Raising a lower bound a few Pauli strings at a time: 4 electrons in 4 orbitals of silirane with its C1–C2 bond stretched to 2.30 Å

Silirane (C₂H₆Si, SMILES C1C[SiH2]1, with its heavy atoms numbered from the left), with its C1–C2 bond stretched from 1.53 to 2.30 Å. Bond lengths in Å: C2–Si, C1–Si 1.85; C2–H6 1.08. We keep 4 electrons in 4 localized RHF/6-31G* orbitals, and freeze the other 28. Filled in the mean field: 1 = σ(C2–H6), 2 = σ(C1–C2–Si). Empty: 3 = σ*(C1–C2), 4 = σ*(C2–H6).

Let a_p and b_p remove an up and a down electron from orbital p, and E_pq = a_p†a_q + b_p†b_q. Then H = Σ h_pq E_pq + ½ Σ (pq|rs) (E_pq E_rs − δ_qr E_ps) is defined by these rounded integrals, with h_pq = h_qp and (pq|rs) = (qp|rs) = (rs|pq). Any others are set to zero. That can drop small repulsion integrals, apart from their mean field, which we add to h. With that and the rounding, this H is only a model of the active space. Energies are in millihartree.
h11 = −2047, h22 = −1587, h33 = −1268, h44 = −1128, h12 = −79, h13 = 40, h14 = −106, h23 = 220, h24 = −21, h34 = 18
(11|11) = 698, (11|22) = 340, (11|33) = 366, (11|44) = 644, (22|22) = 462, (22|33) = 435, (22|44) = 335, (33|33) = 468, (33|44) = 362, (44|44) = 647
(12|12) = 15, (13|13) = 22, (14|14) = 155, (23|23) = 137, (24|24) = 10, (34|34) = 17
(11|23) = −119, (11|24) = 11, (22|12) = 17, (22|13) = −20, (22|14) = 58, (22|34) = −10, (33|12) = 10, (33|13) = −12, (33|14) = 74, (44|14) = −15, (44|23) = −118
(12|13) = −18, (12|24) = 10, (12|34) = −13, (13|24) = −12, (13|34) = 17, (14|23) = −41, (24|34) = −12

Number the spin orbitals so that c_p = a_p and c_(p+4) = b_p. The Jordan–Wigner transformation gives each a qubit, with c_j = Z_1⋯Z_(j−1)(X_j + iY_j)/2, so that its occupation is (1 − Z_j)/2. Then H is the average of this sum and its image under the exchange of up and down, j ↔ j + 4:
−3157.25 + 444 Z1 + 327 Z2 − 41 Z3 − 445.5 Z4 − 60.5 Y1Y2 − 60.5 X1X2 − 2 Y2Y3 − 2 X2X3 + 8 Y3Y4 + 8 X3X4 + 162.5 Z1Z2 + 172 Z1Z3 + 244.5 Z1Z4 + 174.5 Z1Z5 + 170 Z1Z6 + 183 Z1Z7 + 322 Z1Z8 + 10 Y1Y3 + 10 X1X3 + 149 Z2Z3 + 162.5 Z2Z4 + 115.5 Z2Z6 + 217.5 Z2Z7 + 167.5 Z2Z8 + 172.5 Z3Z4 + 117 Z3Z7 + 181 Z3Z8 + 161.75 Z4Z8 + 14 Y1Z2Y3 + 14 X1Z2X3 − 10 Y2Z3Y4 − 10 X2Z3X4 + 50.5 Z1Y2Y3 + 50.5 Z1X2X3 + 59.5 Z1Y6Y7 + 59.5 Z1X6X7 − 24 Y1Z3Y4 − 5 Y1Y2Z3 − 8.5 Y1Y2Z6 − 5 Y1Y2Z7 − 28.5 Y1Z2Y4 − 24 X1Z3X4 − 5 X1X2Z3 − 8.5 X1X2Z6 − 5 X1X2Z7 − 28.5 X1Z2X4 + 5 Z2Y3Y4 + 5 Z2X3X4 + 5 Z2Y7Y8 + 5 Z2X7X8 + 53 Y2Y3Z4 + 59 Y2Y3Z8 + 53 X2X3Z4 + 59 X2X3Z8 + 5 Y1Z2Z3Y4 + 5 X1Z2Z3X4 − 5.5 Z1Y2Z3Y4 − 5.5 Z1X2Z3X4 − 5.5 Z1Y6Z7Y8 − 5.5 Z1X6Z7X8 + 14.5 Y1X2X3Y4 + 14 Y1Y2Y3Y4 − 0.5 Y1Y2X3X4 + 3.75 Y1Y2Y5Y6 + 7.5 Y1Y2X5X6 − 6.5 Y1Y2Y7Y8 − 6.5 Y1Y2X7X8 + 10 Y1Z2Y3Z6 + 6 Y1Z2Y3Z7 − 0.5 X1X2Y3Y4 + 14 X1X2X3X4 + 3.75 X1X2X5X6 − 6.5 X1X2Y7Y8 − 6.5 X1X2X7X8 + 14.5 X1Y2Y3X4 + 10 X1Z2X3Z6 + 6 X1Z2X3Z7 + 34.25 Y2Y3Y6Y7 + 68.5 Y2Y3X6X7 + 34.25 X2X3X6X7 + 4.25 Y3Y4Y7Y8 + 8.5 Y3Y4X7X8 + 4.25 X3X4X7X8 − 9 Y1Z2Y3Y5Y6 − 9 X1Z2X3Y5Y6 + 5 Y1Y2Y6Z7Y8 + 5 Y1Y2X6Z7X8 − 9 Y1Z2Y3X5X6 + 8.5 Y1Z2Y3Y7Y8 + 8.5 Y1Z2Y3X7X8 − 29 Y1Z2Z3Y4Z6 − 37 Y1Z2Z3Y4Z7 + 7.5 Y1Z2Z3Y4Z8 − 9 X1Z2X3X5X6 + 5 X1X2Y6Z7Y8 + 5 X1X2X6Z7X8 + 8.5 X1Z2X3Y7Y8 + 8.5 X1Z2X3X7X8 − 29 X1Z2Z3X4Z6 − 37 X1Z2Z3X4Z7 + 7.5 X1Z2Z3X4Z8 − 6 Y2Z3Y4Y7Y8 − 6 Y2Z3Y4X7X8 − 6 X2Z3X4Y7Y8 − 6 X2Z3X4X7X8 + 5.5 Y1Z2Y3Y5Z6Y7 + 11 Y1Z2Y3X5Z6X7 − 6 Y1Z2Y3Y6Z7Y8 − 6 Y1Z2Y3X6Z7X8 − 20.5 Y1Z2Z3Y4Y6Y7 − 20.5 Y1Z2Z3Y4X6X7 + 5.5 X1Z2X3X5Z6X7 − 6 X1Z2X3Y6Z7Y8 − 6 X1Z2X3X6Z7X8 − 20.5 X1Z2Z3X4Y6Y7 − 20.5 X1Z2Z3X4X6X7 + 2.5 Y2Z3Y4Y6Z7Y8 + 5 Y2Z3Y4X6Z7X8 + 2.5 X2Z3X4X6Z7X8 + 38.75 Y1Z2Z3Y4Y5Z6Z7Y8 + 77.5 Y1Z2Z3Y4X5Z6Z7X8 + 38.75 X1Z2Z3X4X5Z6Z7X8

E₀ is the lowest energy of this finite-basis H for N↑ = 2 up and N↓ = 2 down electrons. ⟨H⟩ is linear in the moments, the expectation values of Pauli strings. As H is real, we can take the state to be real. Then strings with an odd number of Y's have moment zero, and so do those that change N↑ by an odd number. We also average the state over the exchange, so that images have the same moment. Minimizing ⟨H⟩ over all values of the moments that meet a chosen set of necessary conditions is a semidefinite program, and gives a lower bound (the moment or sum-of-squares hierarchy, or bootstrap).

The conditions that we impose are:
- Box bounds: every moment is within ±1.
- The square O†O has ⟨O†O⟩ ≥ 0 for every real combination O of the operators in a chosen basis, so that their moment matrix ⟨A†B⟩ is positive semidefinite. The basis can hold 1 and any string that is quadratic in the fermions: a single Z, or X or Y on each of two qubits with Z's between them, times i if it has one Y. The matrix has two blocks: mixed, for those that change N↑ by one, and same-spin, for the others. A moment enters the program when it first appears in H or in a condition, so a larger basis can bring new unknowns. So we test a candidate on the known part of its matrix, leaving out the operators whose products with it are new moments.
- Sum rules: ⟨(2N↑ − 4)P⟩ = ⟨(2N↓ − 4)P⟩ = 0 for every operator P that the basis can hold, where 2N↑ = 4 − Z1 − Z2 − Z3 − Z4 and 2N↓ = 4 − Z5 − Z6 − Z7 − Z8.

This H is small enough to diagonalize, so we do that first. To make a trial state, we take the main kets of the exact lowest state, and optimize and round their amplitudes. This trial state, which we don't normalize, gives an upper bound. Its kets give the qubits in order, with Z = 1 on 0 and Z = −1 on 1.
ψ = 200|11001100⟩ − 36|10101010⟩ − 17|01010101⟩ − 5|01011010⟩ − 5|10100101⟩ − 3|01100110⟩ − 3|10010110⟩ − 3|01101001⟩ + 3|00110011⟩ − 2|00111100⟩ − 2|01101010⟩ − 2|10100110⟩ − 2|11000011⟩
Its energy is U ≈ −4819.059, and its correlation energy, counted from its first ket, is 41. By the gap we mean U minus the lower bound, and by a gain or loss a rise or fall of the lower bound. We also use E₀ to judge our progress and decide when to stop.

We start with these operators in the basis:
Block same-spin: all but iY1X2, iY1Z2X3, iY1Z2Z3X4, iX1Y2, iX1Z2Y3, iX1Z2Z3Y4, iY2X3, iY2Z3X4, iX2Y3, iX2Z3Y4, iY3X4, iX3Y4, iY5X6, iY5Z6X7, iY5Z6Z7X8, iX5Y6, iX5Z6Y7, iX5Z6Z7Y8, iY6X7, iY6Z7X8, iX6Y7, iX6Z7Y8, iY7X8 and iX7Y8
The bound is then −5102.2.

At each step we look for single operators or small groups that would rule out the current minimizer, and shortlist them, mainly by cheap estimates that use ψ. We try each candidate by solving again, and keep the one that raises the bound most per operator. Those that we show or work through are picked afterwards: the winner, and a sample that favours large gains and violations. Choices are made before rounding, and ties or very near ties are broken arbitrarily. Gains, losses and computed bounds follow from the rounded gaps, so a very small gain or loss shows as zero. Moments, matrix entries, weights and other diagnostics are each rounded from unrounded values, so they can disagree in the last digits, or show as zero when small. Numbers are computed in floating point unless they are called proved. Proved bounds are rounded outwards, and the windows between them come from the printed numbers, as do percentages. By the minimizer we mean the optimal moments, taken near their analytic centre if they aren't unique.

The dual solution is a certificate: it writes ⟨H⟩ as the bound plus nonnegative terms, such as weighted squares. A term's slack is its value in ψ, so the slacks add up to the gap and show where the bound, or ψ, falls short. In a tight certificate, an operator's square can therefore have a large weight only if the operator nearly annihilates ψ. A certificate's split into squares isn't unique, so squares that we quote in different places can come from different splits. If a square averages to −v at the minimizer, forcing it up to zero should raise the bound by about kv²/2, where k is its stiffness. A new operator often gains more than that, since it allows other squares too. One extra solve gives the stiffness of every square: 1/k = gᵀ(∇²Φ)⁻¹g, where g is the gradient of that average with respect to the independent moments, and Φ = −μ Σ log det is the interior-point solver's barrier, summed over the blocks and scalar inequalities, at the central path's point with μ = gap/200.

Step 1. The gap is 283.1. We try 29 candidates, and show 8.
The off-diagonal moments that lower the minimizer's energy most, relative to ψ, are ⟨Y1Z2Z3Y4X5Z6Z7X8⟩ = −1.00 (−0.17 in ψ; coefficient 77.5 in ⟨H⟩, counting every term with this moment), ⟨Y2Y3X6X7⟩ = −1.00 (−0.35 in ψ; coefficient 68.5 in ⟨H⟩), ⟨Y1Z2Z3Y4Y5Z6Z7Y8⟩ = −1.00 (−0.17 in ψ; coefficient 38.75 in ⟨H⟩) and ⟨X1Z2Z3X4X5Z6Z7X8⟩ = −1.00 (−0.17 in ψ; coefficient 38.75 in ⟨H⟩).
add | lowest eigenvector of the enlarged matrix | eigenvalue −v | eigenvector's square in ψ | k | kv²/2 | gain
iY1Z2Z3X4 | 0.6 iY1Z2Z3X4 − 0.5 Y1Z2Z3Y4 − 0.5 X1Z2Z3X4 − 0.3 Y5Z6Z7Y8 + … | −0.68 | 0.43 | 940 | 217 | 140.4
iX1Z2Y3 | 0.6 iX1Z2Y3 + 0.5 Y1Z2Y3 + 0.5 X1Z2X3 + 0.3 Y5Z6Y7 + … | −0.68 | 0.59 | 20 | 4.6 | 21.3
iX1Z2Z3Y4 | 0.6 iX1Z2Z3Y4 + 0.5 Y1Z2Z3Y4 + 0.5 X1Z2Z3X4 + 0.3 Y5Z6Z7Y8 + … | −0.68 | 0.43 | 940 | 217 | 140.4
iY2Z3X4 | 0.6 iY2Z3X4 − 0.5 Y2Z3Y4 − 0.5 X2Z3X4 − 0.4 Y6Z7Y8 + … | −0.68 | 0.62 | 11 | 2.5 | 9.7
iX2Z3Y4 | 0.6 iX2Z3Y4 + 0.5 Y2Z3Y4 + 0.5 X2Z3X4 + 0.4 Y6Z7Y8 + … | −0.68 | 0.62 | 11 | 2.5 | 9.7
iY5Z6Z7X8 | 0.6 iY5Z6Z7X8 − 0.5 Y5Z6Z7Y8 − 0.5 X5Z6Z7X8 − 0.3 Y1Z2Z3Y4 + … | −0.68 | 0.43 | 940 | 217 | 140.4
iY6Z7X8 | 0.6 iY6Z7X8 − 0.5 Y6Z7Y8 − 0.5 X6Z7X8 − 0.4 Y2Z3Y4 + … | −0.68 | 0.62 | 11 | 2.5 | 9.7
iY1Z2Z3Z4Z5Z6X7, X3Z4X5, iX3Z4Y5 | 0.7 iX3Z4Y5 + 0.5 iY1Z2Z3Z4Z5Z6X7 − 0.5 X3Z4X5 | −0.41 | 0.28 | 67 | 5.6 | 6.3
We keep iY1Z2Z3X4. To see why iY1Z2Z3X4 and X1Z2Z3X4 go together, note that iY1Z2Z3X4|11001100⟩ = X1Z2Z3X4|11001100⟩. So this ket of ψ is annihilated by iY1Z2Z3X4 − X1Z2Z3X4. Its square averages to 0.033 in ψ, against 1.0 for iY1Z2Z3X4 alone. The new certificate has iY1Z2Z3X4 in the square of iY1Z2Z3X4 − 0.54 X1Z2Z3X4 − 0.48 Y1Z2Z3Y4 + 0.24 Z3 + …, with weight 402.

Step 2. The gap is 142.7. We try 27 candidates, and show 8.
Off the diagonal, the energy is lowered most by ⟨Y2Y3X6X7⟩ = −1.00 (−0.35 in ψ; coefficient 68.5 in ⟨H⟩), ⟨Y2Y3Y6Y7⟩ = −1.00 (−0.35 in ψ; coefficient 34.25 in ⟨H⟩), ⟨X2X3X6X7⟩ = −1.00 (−0.35 in ψ; coefficient 34.25 in ⟨H⟩) and ⟨Y1Z2Y3X5Z6X7⟩ = −0.98 (−0.03 in ψ; coefficient 11 in ⟨H⟩).
The minimizer has ⟨X2X3X6X7⟩ = −1.00 (−0.35 in ψ; coefficient 34.25 in ⟨H⟩) and ⟨Z2⟩ = −1.00. For O = X2X3 − 0.7 iY2X3 + 0.7 X6X7,
⟨O†O⟩ = 1.98 + 1.4⟨Z2⟩ + 1.4⟨X2X3X6X7⟩ = 1.98 − 1.40 − 1.40 = −0.82, against 0.18 in ψ.
Adding iY2X3 would bring in the new moment ⟨Y1X2Y3X4⟩, and give the enlarged matrix the lowest eigenvalue −0.68, whose eigenvector's square has stiffness 1200, which suggests a gain of 277, except that a gain can't exceed the gap. It gains 101.6.
Other candidates:
add | eigenvector | −v | in ψ | k | kv²/2 | gain
iX1Y2 | 0.6 iX1Y2 − 0.5 X1X2 + 0.4 Y1Y2 − 0.3 X5X6 + … | −0.49 | 0.49 | 4.4 | 0.5 | 0.0
iX2Y3 | 0.6 iX2Y3 + 0.5 Y2Y3 + 0.5 X2X3 + 0.4 Y6Y7 + … | −0.68 | 0.25 | 1300 | 301 | 102.7
iY5Z6X7 | 0.6 iY5Z6X7 − 0.5 Y5Z6Y7 − 0.5 X5Z6X7 − 0.4 Y1Z2Y3 + … | −0.67 | 0.59 | 19 | 4.3 | 20.9
iX5Z6Y7 | 0.6 iX5Z6Y7 + 0.5 X5Z6X7 + 0.5 Y5Z6Y7 + 0.4 Y1Z2Y3 + … | −0.67 | 0.59 | 19 | 4.3 | 20.4
iY6X7 | 0.6 iY6X7 − 0.5 Y6Y7 − 0.5 X6X7 − 0.4 X2X3 + … | −0.68 | 0.25 | 1200 | 277 | 101.6
iY1Z2Z3Z4Z5Z6X7, Y1Z2Z3Z4Z5Z6Y7, iX3Z4Y5 | 0.7 iY1Z2Z3Z4Z5Z6X7 − 0.5 Y1Z2Z3Z4Z5Z6Y7 + 0.5 iX3Z4Y5 | −0.40 | 0.31 | 61 | 4.9 | 5.2
iY1Z2Z3Z4Z5Z6X7, Y3Z4Y5, iX3Z4Y5 | 0.7 iX3Z4Y5 − 0.5 Y3Z4Y5 + 0.5 iY1Z2Z3Z4Z5Z6X7 | −0.40 | 0.31 | 61 | 4.9 | 5.2
We keep iX2Y3. Note that iX2Y3|11001100⟩ = −X2X3|11001100⟩. So this ket of ψ is annihilated by iX2Y3 + X2X3. Its square averages to 0.13 in ψ, against 1.0 for iX2Y3 alone. The new certificate has iX2Y3 in the square of iX2Y3 + 0.87 X2X3 + 0.36 Y6Y7 + 0.12 Y1Z2Y3 + …, with weight 133, and its cross terms with iX2Y3 supply −32 of the coefficient −60.5 of ⟨Y1Y2⟩ in ⟨H⟩.

Step 3. The gap is 40.0. We try 25 candidates, and show 12.
Terms with most slack, taking at most one from each block: the square of Y1Z2Y3 + 0.94 Y5Z6Y7 + 0.94 X5Z6X7 + 1.23 + … with weight 3.0 has 28.
(a) The minimizer has ⟨Y1Z2Y3Y5Z6Y7⟩ = −0.95 (−0.03 in ψ; coefficient 5.5 in ⟨H⟩) and ⟨Z1⟩ = −0.98. For O = Y1Z2Y3 + 0.7 iX1Z2Y3 + 0.7 Y5Z6Y7,
⟨O†O⟩ = 1.98 + 1.4⟨Z1⟩ + 1.4⟨Y1Z2Y3Y5Z6Y7⟩ = 1.98 − 1.37 − 1.33 = −0.72, against 0.56 in ψ.
Adding iX1Z2Y3 would give eigenvalue −0.61 and stiffness 15, so we expect 2.8. It gains 18.5.
(b) The minimizer has ⟨X1Z2X3X5Z6X7⟩ = −0.97 (−0.03 in ψ; coefficient 5.5 in ⟨H⟩). For O = X1Z2X3 − 0.7 iY1Z2X3 + 0.7 X5Z6X7,
⟨O†O⟩ = 1.98 + 1.4⟨Z1⟩ + 1.4⟨X1Z2X3X5Z6X7⟩ = 1.98 − 1.37 − 1.36 = −0.75, against 0.56 in ψ.
Adding iY1Z2X3 would give eigenvalue −0.61 and stiffness 15, so we expect 2.8. It gains 18.6.
Gains from other candidates: iY1X2 → 1.6; iX1Z2Z3Y4 → 1.3; iX2Z3Y4 → 8.1; iY5Z6X7 → 17.9; iX5Y6 → 0.5; iX5Z6Y7 → 17.1; iX6Z7Y8 → 8.1; iX7Y8 → 0.1; Y1Z2Z3Z4Z5Z6Y7, iX1Z2Z3Z4Z5Z6Y7 and X3Z4X5 → 1.8; Y1Z2Z3Z4Z5Z6Y7, X3Z4X5 and iX3Z4Y5 → 1.8.
We keep iY1Z2X3. Note that iY1Z2X3|11001100⟩ = X1Z2X3|11001100⟩. So this ket of ψ is annihilated by iY1Z2X3 − X1Z2X3. Its square averages to 0.033 in ψ, against 1.0 for iY1Z2X3 alone. The new certificate has iY1Z2X3 in the square of iY1Z2X3 − 0.75 X1Z2X3 − 0.58 X2X3 + 0.3 Y2Y3 + …, with weight 47, and its cross terms with iY1Z2X3 supply −54 of the coefficient −60.5 of ⟨Y1Y2⟩ in ⟨H⟩.

Step 4. The gap is 21.37. We try 24 candidates, and show 9.
(a) The minimizer has ⟨Y2Z3Y4X6Z7X8⟩ = −0.77 (0.00 in ψ; coefficient 5 in ⟨H⟩) and ⟨Z4⟩ = 0.98. For O = iX2Z3Z4Z5Z6Z7Y8 + 0.8 X2Z3Z4Z5Z6Z7X8 + 0.6 iY4Z5X6,
⟨O†O⟩ = 2 − 1.6⟨Z4⟩ + 1.2⟨Y2Z3Y4X6Z7X8⟩ = 2.00 − 1.57 − 0.92 = −0.49, against 0.42 in ψ.
Adding X2Z3Z4Z5Z6Z7X8, iX2Z3Z4Z5Z6Z7Y8 and iY4Z5X6 would give eigenvalue −0.25 and stiffness 32, so we expect 1.0. They gain 1.41.
(b) The minimizer has ⟨X2Z3X4X6Z7X8⟩ = −0.87 (0.00 in ψ; coefficient 2.5 in ⟨H⟩). For O = X2Z3X4 + 0.7 iX2Z3Y4 + 0.7 X6Z7X8,
⟨O†O⟩ = 1.98 − 1.4⟨Z4⟩ + 1.4⟨X2Z3X4X6Z7X8⟩ = 1.98 − 1.37 − 1.22 = −0.61, against 0.60 in ψ.
Adding iX2Z3Y4 would give eigenvalue −0.48 and stiffness 21, so we expect 2.4. It gains 7.96.
Gains from other candidates: iX1Z2Z3Y4 → 0.21; iY2Z3X4 → 6.46; iY6Z7X8 → 6.38; iX6Z7Y8 → 6.56; Y2Z3Z4Z5Y6, iY4Z5Z6Z7X8 and X4Z5Z6Z7X8 → 1.41; iY2Z3Z4Z5Z6Z7X8, Y4Z5Y6 and iX4Z5Y6 → 1.41; X2Z3Z4Z5X6, iY4Z5Z6Z7X8 and Y4Z5Z6Z7Y8 → 1.41.
We keep iX2Z3Y4. Note that iX2Z3Y4|11001100⟩ = −X2Z3X4|11001100⟩. So this ket of ψ is annihilated by iX2Z3Y4 + X2Z3X4. Its square averages to 0.032 in ψ, against 1.0 for iX2Z3Y4 alone. The new certificate has iX2Z3Y4 in the square of iY1Z2X3 + 0.95 iX2Z3Y4 − 0.92 X1Z2X3 + 0.76 X2Z3X4 + 0.52 Y1Z2Z3Y4 + …, with weight 25, and its cross terms with iX2Z3Y4 supply −25 of the coefficient −60.5 of ⟨Y1Y2⟩ in ⟨H⟩.

Step 5. The gap is 13.41. We try 20 candidates, and show 9.
Terms with most slack: the square of iY1Z2X3 − 0.81 X1Z2X3 + 0.61 iX2Z3Y4 − 0.48 + … with weight 37 has 5.0.
Off the diagonal, the energy is lowered most by ⟨Y2Y3X6X7⟩ = −0.43 (−0.35 in ψ; coefficient 68.5 in ⟨H⟩), ⟨X2X3X6X7⟩ = −0.43 (−0.35 in ψ; coefficient 34.25 in ⟨H⟩) and ⟨Y1Z2Z3Y4X5Z6Z7X8⟩ = −0.21 (−0.17 in ψ; coefficient 77.5 in ⟨H⟩).
The minimizer has ⟨Y2Z3Y4Y7Y8⟩ = 0.141 (0.00 in ψ; coefficient −6 in ⟨H⟩), ⟨Z4⟩ = 0.977, ⟨Z2Z4⟩ = −0.91 and ⟨X2Z3X4Y7Y8⟩ = −0.011. For O = Y3Y4 − 0.9 iY3X4 − 0.7 Y6Z7Y8 + 0.6 X6Z7X8,
⟨O†O⟩ = 2.66 − 1.8⟨Z4⟩ − 1.4⟨Y2Z3Y4Y7Y8⟩ + 1.2⟨X2Z3X4Y7Y8⟩ + 0.84⟨Z2Z4⟩ = 2.660 − 1.759 − 0.197 − 0.013 − 0.764 = −0.073, against 0.12 in ψ.
Adding iY3X4 would give eigenvalue −0.051 and stiffness 9.2, so we expect 0.01. It gains 0.04. The new minimizer satisfies this square mainly by moving ⟨Y2Z3Y4Y7Y8⟩ from 0.14 to 0.00.
Other candidates:
add | eigenvector | −v | in ψ | k | kv²/2 | gain
iY1X2 | 0.6 X1X2 − 0.6 iY1X2 + 0.3 X5X6 − 0.2 Y6Z7Y8 + … | −0.041 | 0.080 | 7.5 | 0.01 | 0.07
iX1Z2Y3 | 0.7 Y1Z2Y3 + 0.5 iX1Z2Y3 + 0.4 Y5Z6Y7 − 0.2 X5Z6X7 + … | −0.054 | 0.063 | 72 | 0.10 | 0.83
iY2X3 | 0.6 iY2X3 + 0.4 Y1Z2Y3 + 0.4 Y5Z6Y7 − 0.3 X2X3 + … | −0.014 | 0.058 | 96 | 0.01 | 0.38
iY2Z3X4 | 0.6 Y2Z3Y4 − 0.5 iY2Z3X4 + 0.3 Y6Z7Y8 − 0.3 Y7Y8 + … | −0.049 | 0.065 | 100 | 0.12 | 0.35
iX5Z6Y7 | 0.7 Y5Z6Y7 + 0.5 iX5Z6Y7 + 0.4 Y1Z2Y3 − 0.2 X1Z2X3 + … | −0.053 | 0.060 | 69 | 0.10 | 0.75
iY6X7 | 0.5 iY6X7 − 0.4 X6X7 + 0.4 Y5Z6Y7 + 0.3 Y1Z2Y3 + … | −0.013 | 0.055 | 110 | 0.01 | 0.35
iY6Z7X8 | 0.6 Y6Z7Y8 − 0.5 iY6Z7X8 + 0.3 Y2Z3Y4 − 0.3 Y3Y4 + … | −0.048 | 0.064 | 99 | 0.11 | 0.34
iX7Y8 | 0.5 iX7Y8 + 0.5 X7X8 + 0.3 Y2Z3Y4 − 0.3 X2Z3X4 + … | −0.039 | 0.063 | 7.3 | 0.01 | 0.02
We keep iX1Z2Y3. Note that iX1Z2Y3|11001100⟩ = −Y1Z2Y3|11001100⟩. So this ket of ψ is annihilated by iX1Z2Y3 + Y1Z2Y3. Its square averages to 0.033 in ψ, against 1.0 for iX1Z2Y3 alone. The new certificate has iX1Z2Y3 in the square of iX1Z2Y3 + 0.99 Y1Z2Y3 − 0.96 Y1Z2Z3Y4 + 0.58 Y2Y3 + …, with weight 20, and its cross terms with iX1Z2Y3 supply −23 of the coefficient −60.5 of ⟨X1X2⟩ in ⟨H⟩.

Step 6. The gap is 12.58. We try 19 candidates, and show 9.
add | eigenvector | −v | in ψ | k | kv²/2 | gain
iY1X2 | 0.6 iY1X2 − 0.5 X1X2 + 0.4 Y1Y2 − 0.3 X5X6 + … | −0.41 | 0.58 | 0.33 | 0.03 | 0.05
iX1Z2Z3Y4 | 0.6 iX1Z2Z3Y4 − 0.4 iX2Y3 − 0.3 Y2Y3 + 0.2 X1Z2Z3X4 + … | −0.022 | 0.026 | 530 | 0.13 | 0.78
iY5X6 | 0.6 iY5X6 − 0.5 X5X6 + 0.4 Y5Y6 − 0.3 X1X2 + … | −0.41 | 0.58 | 0.33 | 0.03 | 0.03
iY6X7 | 0.6 iY6X7 − 0.4 X6X7 − 0.3 Y6Y7 + 0.3 Y2Z3Y4 + … | −0.0027 | 0.042 | 490 | <0.01 | 0.09
iY7X8 | 0.6 iY7X8 − 0.4 Y7Y8 + 0.4 X7X8 − 0.3 Y1Y2 + … | −0.28 | 0.58 | 0.40 | 0.02 | 0.02
iX7Y8 | 0.6 iX7Y8 + 0.5 X7X8 − 0.3 Y7Y8 + 0.3 X1X2 + … | −0.28 | 0.58 | 0.40 | 0.02 | 0.01
iY1Z2Z3Z4X5, Y1Z2Z3Z4Y5, iX2Z3Z4Z5Y6 | 0.7 iY1Z2Z3Z4X5 + 0.6 Y1Z2Z3Z4Y5 + 0.4 iX2Z3Z4Z5Y6 | −0.14 | 0.16 | 1.7 | 0.02 | 0.00
Y1Z2Z3Z4Z5Y6, iX1Z2Z3Z4Z5Y6, X2Z3Z4X5 | 0.7 Y1Z2Z3Z4Z5Y6 + 0.6 iX1Z2Z3Z4Z5Y6 − 0.4 X2Z3Z4X5 | −0.14 | 0.16 | 1.7 | 0.02 | 0.00
Y1Z2Z3Z4Z5Y6, X2Z3Z4X5, iX2Z3Z4Y5 | 0.7 X2Z3Z4X5 − 0.6 iX2Z3Z4Y5 − 0.4 Y1Z2Z3Z4Z5Y6 | −0.14 | 0.16 | 1.7 | 0.02 | 0.00
We keep iX1Z2Z3Y4. The new certificate has iX1Z2Z3Y4 in the square of iX1Z2Z3Y4 + 0.66 X1Z2Z3X4 + 0.3 Y1Z2Z3Y4 − 0.15 iX1Z2Y3 + …, with weight 185.

Step 7. The gap is 11.80. We try 36 candidates, and show 6.
Gains from some candidates: iY2X3 → 0.06; iY5X6 → 0.02; iX5Y6 → 0.02; iY6Z7X8 → 0.04; iY1Z2Z3Z4X5, X2Z3Z4Z5X6 and iX2Z3Z4Z5Y6 → 0.00; Y1Z2Z3Z4Z5Y6, iX1Z2Z3Z4Z5Y6 and X2Z3Z4X5 → 0.00.
A larger group can help where its members can't. So when progress is slow, we may also add many of a block's operators at once, and repeatedly drop those that the certificate needs least. Of the groups along the way that are small enough for one step (never over 14) and keep over 15% of the gain that the pruning starts with, we take the one that gains most per operator. Blocks that lack fewer than four operators are left out. A dash means that the operators added gain too little to be worth pruning, or that pruning left no such group. In block mixed the pruning starts from only 40 of the missing operators.
block | missing operators | gain from all | group left by pruning | its gain | per operator
same-spin | 18 | 1.10 | iY5X6, iX5Y6 | 0.38 | 0.19
mixed | 64 | 8.46 | iY1Z2Z3Z4X5, X1Z2Z3Z4X5, iX1Z2Z3Z4Y5, iY2Z3Z4Z5X6, X2Z3Z4Z5X6, iX2Z3Z4Z5Y6, Y3Z4Z5Z6Y7 | 5.06 | 0.72
We keep iY1Z2Z3Z4X5, X1Z2Z3Z4X5, iX1Z2Z3Z4Y5, iY2Z3Z4Z5X6, X2Z3Z4Z5X6, iX2Z3Z4Z5Y6 and Y3Z4Z5Z6Y7.

Step 8. The gap is 6.74. We try 31 candidates, and show 8.
Off the diagonal, the energy is lowered most by ⟨Y1Z2Z3Y4X5Z6Z7X8⟩ = −0.202 (−0.167 in ψ; coefficient 77.5 in ⟨H⟩), ⟨Y3Y4X7X8⟩ = −0.26 (0.00 in ψ; coefficient 8.5 in ⟨H⟩) and ⟨Y2Y3X6X7⟩ = −0.370 (−0.347 in ψ; coefficient 68.5 in ⟨H⟩).
add | eigenvector | −v | in ψ | k | kv²/2 | gain
iY1X2, iY5X6, iX5Y6 | 0.5 X1X2 + 0.5 Y5Y6 + 0.4 iX5Y6 − 0.4 iY1X2 + … | −0.035 | 0.030 | 240 | 0.15 | 0.46
iY2X3 | 0.6 iY2X3 + 0.6 iX1Z2Z3Y4 + 0.3 Y1Z2Z3Y4 + 0.3 X1Z2Z3X4 + … | −0.0051 | 0.0028 | 480 | 0.01 | 0.06
iY3X4 | 0.6 iY3X4 − 0.5 Y3Y4 + 0.3 Y6Z7Y8 − 0.3 X6Z7X8 + … | −0.055 | 0.062 | 3.0 | <0.01 | 0.01
iX7Y8 | 0.6 iX7Y8 + 0.5 X7X8 + 0.2 Y2Z3Y4 + 0.2 Y3Y4 + … | −0.059 | 0.049 | 3.6 | 0.01 | 0.02
Y1Z2Z3Z4Y5 | 0.6 X1Z2Z3Z4X5 − 0.5 iY1Z2Z3Z4X5 − 0.5 iX1Z2Z3Z4Y5 − 0.4 Y1Z2Z3Z4Y5 + … | −0.0081 | 0.028 | 620 | 0.02 | 0.01
Y1Z2Z3Z4Y5, Y1Z2Z3Z4Z5Z6Y7, iX1Z2Z3Z4Z5Z6Y7 | 0.5 X1Z2Z3Z4X5 − 0.5 iY1Z2Z3Z4X5 − 0.4 iX1Z2Z3Z4Y5 − 0.3 Y1Z2Z3Z4Y5 + … | −0.015 | 0.026 | 820 | 0.09 | 0.12
Y4Z5Z6Z7Y8 | 0.8 X1Z2Z3Z4X5 − 0.4 iY1Z2Z3Z4X5 − 0.4 iX1Z2Z3Z4Y5 − 0.1 Y4Z5Z6Z7Y8 + … | −0.017 | 0.0033 | 6700 | 1.0 | 0.74
X4Z5Z6Z7X8, iX4Z5Z6Z7Y8 | 0.7 X4Z5Z6Z7X8 + 0.7 iX4Z5Z6Z7Y8 − 0.2 Y3Z4Z5Z6Y7 + 0.1 iY1Z2Z3Z4X5 + … | −0.037 | 0.039 | 5.0 | <0.01 | 1.34
We keep Y4Z5Z6Z7Y8. The new certificate has Y4Z5Z6Z7Y8 in the square of X1Z2Z3Z4X5 − 0.49 iY1Z2Z3Z4X5 − 0.49 iX1Z2Z3Z4Y5 − 0.16 Y4Z5Z6Z7Y8 + …, with weight 50, and its cross terms with Y4Z5Z6Z7Y8 supply 16 of the coefficient 77.5 of ⟨Y1Z2Z3Y4X5Z6Z7X8⟩ in ⟨H⟩.

Step 9. The gap is 6.00. We try 30 candidates, and show 8.
Terms with most slack: the square of iX2Z3Y4 − 0.8 iX1Z2Y3 + 0.66 X2Z3X4 + 0.58 iY1Z2Z3X4 + … with weight 31 has 2.6.
(a) The minimizer has ⟨X3Y4Y7X8⟩ = 0.52 (0.00 in ψ; coefficient 0 in ⟨H⟩), ⟨Z3⟩ = 0.93 and ⟨X2X3X6X7⟩ = −0.37. For O = Y3Z4Z5Z6Y7 − 0.9 iY3Z4Z5Z6X7 − 0.5 Y4Z5Z6Z7Y8 − 0.3 iX2Z3Z4Z5Y6,
⟨O†O⟩ = 2.15 − 1.8⟨Z3⟩ − ⟨X3Y4Y7X8⟩ + 0.54⟨X2X3X6X7⟩ = 2.15 − 1.67 − 0.52 − 0.20 = −0.24, against 0.28 in ψ.
Adding iY3Z4Z5Z6X7 would bring in the new moments ⟨Y1Z2X3Y5Z6X7⟩ and ⟨Y2X3Y6X7⟩, and give eigenvalue −0.13 and stiffness 53, so we expect 0.45. It gains 0.58.
(b) The minimizer has ⟨Z4⟩ = 0.98. For O = Y4Z5Z6Z7Y8 − 0.9 iX4Z5Z6Z7Y8 − 0.5 Y3Z4Z5Z6Y7,
⟨O†O⟩ = 2.06 − 1.8⟨Z4⟩ − ⟨X3Y4Y7X8⟩ = 2.06 − 1.76 − 0.52 = −0.22, against 0.29 in ψ.
Adding iX4Z5Z6Z7Y8 would bring in the new moments ⟨X1Z2Z3Y4X5Z6Z7Y8⟩ and ⟨X2Z3Y4X6Z7Y8⟩, and give eigenvalue −0.17 and stiffness 51, so we expect 0.74. It gains 0.63.
Gains from other candidates: iY1X2 and iX5Y6 → 0.28; iY3X4 → 0.02; iX3Y4 → 0.03; iX5Y6 → 0.01; iX7Y8 → 0.02; iY4Z5Z6Z7X8 → 0.59.
We keep iX4Z5Z6Z7Y8.

Step 10. The gap is 5.37. We try 30 candidates, and show 7.
Gains from some candidates: iY1X2 → 0.03; iX1Y2 → 0.03; iX3Y4 → 0.02; iX5Z6Z7Y8 → 0.10; iX7Y8 → 0.01; Y2Z3Z4Z5Y6 → 0.18; iX3Z4Z5Z6Y7 and iY4Z5Z6Z7X8 → 0.06.
We again add many operators at once and prune them. In block mixed the pruning starts from only 40 of the missing operators.
block | missing operators | gain from all | group left by pruning | its gain | per operator
same-spin | 18 | 1.10 | iY1X2, iX1Y2 | 0.28 | 0.14
mixed | 55 | 2.03 | Y2Z3Z4Z5Y6, iY3Z4Z5Z6X7 | 0.33 | 0.17
We keep Y2Z3Z4Z5Y6.

In tables, O combines the new operators, and perhaps some already in the basis, so that its square has a negative average at the minimizer.

Step 11, showing only what we keep:
step | gap | add | O | ⟨O†O⟩ | in ψ | gain
11 | 5.19 | iY6X7 | X2X3 + X6X7 + 0.7 iX2Y3 − 0.7 iY6X7 | −0.023 | 0.010 | 0.24

Step 12. The gap is 4.95. We try 48 candidates, and show 6.
Off the diagonal, the energy is lowered most by ⟨Y3Y4Y7Y8⟩ = −0.88 (0.00 in ψ; coefficient 4.25 in ⟨H⟩), ⟨X3X4X7X8⟩ = −0.86 (0.00 in ψ; coefficient 4.25 in ⟨H⟩) and ⟨X1X2X7X8⟩ = 0.32 (0.01 in ψ; coefficient −6.5 in ⟨H⟩).
Gains from some candidates: iY3X4 → 0.01; iX3Y4 → 0.02; iX5Z6Z7Y8 → 0.15; Y3Z4Y5, iY4Z5X6 and X4Z5X6 → 0.02; iY3Z4Z5Z6X7 → 0.03; iY4Z5Z6Z7X8 → 0.02.
We again add many operators at once and prune them. In block mixed the pruning starts from only 40 of the missing operators.
block | missing operators | gain from all | group left by pruning | its gain | per operator
same-spin | 17 | 0.86 | iY3X4, iX3Y4 | 0.40 | 0.20
mixed | 54 | 1.89 | Y1Z2Z3Z4Y5, X1Z2Z3Z4Z5Z6Z7X8, iX1Z2Z3Z4Z5Z6Z7Y8, Y3Z4Z5Y6, iY4X5 | 0.35 | 0.070
We keep iY3X4 and iX3Y4.

Step 13, showing only what we keep:
step | gap | add | O | ⟨O†O⟩ | in ψ | gain
13 | 4.55 | iX5Z6Z7Y8 | X5Z6Z7X8 + iX5Z6Z7Y8 − X6X7 + 0.9 iY6X7 − 0.4 X2X3 + 0.2 X1Z2Z3X4 | −0.020 | 0.0049 | 0.13

Step 14. The gap is 4.42. We try 48 candidates, and show 4.
Gains from some candidates: iY1X2 and iX1Y2 → 0.11; iY2Z3X4 → 0.07; iX1Z2Z3Z4Z5Z6Z7Y8, iY3Z4Z5X6 and Y3Z4Z5Y6 → 0.02; iY3Z4Z5Z6X7 → 0.02.
We again add many operators at once and prune them. In block mixed the pruning starts from only 40 of the missing operators.
block | missing operators | gain from all | group left by pruning | its gain | per operator
same-spin | 14 | 0.33 | iY1X2, iX1Y2, iY2Z3X4 | 0.18 | 0.060
mixed | 54 | 1.56 | Y1Z2Z3Z4Y5, iY2Z3Z4Z5Z6X7, X2Z3Z4Z5Z6X7, X3Z4Z5X6, iX4Y5 | 0.44 | 0.088
We keep Y1Z2Z3Z4Y5, iY2Z3Z4Z5Z6X7, X2Z3Z4Z5Z6X7, X3Z4Z5X6 and iX4Y5.

Steps 15 and 16, showing only what we keep:
step | gap | add | O | ⟨O†O⟩ | in ψ | gain
15 | 3.98 | iY2Z3X4 | (no short one found with round coefficients and a sizeable violation) | – | – | 0.13
16 | 3.85 | iY2X3 | iY1Z2Z3X4 + iX1Z2Z3Y4 − iY2X3 − iX2Y3 | −0.023 | 0.0025 | 0.08

At steps 13 and 15 we also tried adding many operators at once and pruning them, but got no better small group. With 27 operators added, the bound is −4822.83 and the gap is 3.77. We stop here to keep the program small.

Gains from completing one block: same-spin → 0.30; mixed → 0.93.
Putting every allowed operator into the basis would leave a gap of 1.494.

To see which of the first 15 choices still matter, we take each out of the final basis in turn:
operators | gain when added | loss if removed now
iY1Z2Z3X4 | 140.4 | 0.17
iX2Y3 | 102.7 | 0.80
iY1Z2X3 | 18.6 | 0.44
iX2Z3Y4 | 7.96 | 0.19
iX1Z2Y3 | 0.83 | 0.56
iX1Z2Z3Y4 | 0.78 | 0.27
iY1Z2Z3Z4X5, X1Z2Z3Z4X5, iX1Z2Z3Z4Y5, iY2Z3Z4Z5X6, X2Z3Z4Z5X6, iX2Z3Z4Z5Y6, Y3Z4Z5Z6Y7 | 5.06 | 7.47
Y4Z5Z6Z7Y8 | 0.74 | 0.20
iX4Z5Z6Z7Y8 | 0.63 | 1.00
Y2Z3Z4Z5Y6 | 0.18 | 0.38
iY6X7 | 0.24 | 0.58
iY3X4, iX3Y4 | 0.40 | 0.36
iX5Z6Z7Y8 | 0.13 | 0.12
Y1Z2Z3Z4Y5, iY2Z3Z4Z5Z6X7, X2Z3Z4Z5Z6X7, X3Z4Z5X6, iX4Y5 | 0.44 | 0.50
iY2Z3X4 | 0.13 | 0.17

The sum-of-squares certificate for the conditions that we chose, rounded to rational numbers and verified in exact arithmetic, proves E₀ ≥ −4822.83. These are some of its main squares:
weight | operator | slack
106 | Y1Z2Z3Y4 − 0.77 iY1Z2Z3X4 + 0.75 iX1Z2Z3Y4 + 0.59 X1Z2Z3X4 + … | 0.36
76 | Z6 + 0.94 Z7 + 0.62 Z3 + 0.56 Z2 + … | 0.29
57 | X2Z3Z4Z5Z6X7 − 0.94 iY2Z3Z4Z5Z6X7 − 0.36 X3Z4Z5X6 + 0.08 iX4Y5 + … | 0.29
42 | iX2Y3 + 0.75 Y2Y3 + 0.54 iY2X3 − 0.4 iY1Z2Z3X4 + … | 0.47
37 | iX1Z2Z3Z4Y5 − 0.91 X1Z2Z3Z4X5 + 0.59 iX4Z5Z6Z7Y8 − 0.35 Y4Z5Z6Z7Y8 + … | 0.20
28 | X2X3 − 0.82 iY2X3 + 0.52 X6X7 − 0.43 iY6X7 + … | 0.18

With the trial state, we have proved −4822.83 ≤ E₀ ≤ −4819.05, a window of 3.78, or 9.2% of ψ's correlation energy. Our earlier diagonalization gave E₀ ≈ −4819.17, so the lower bound is off by 3.66 and the upper by 0.12.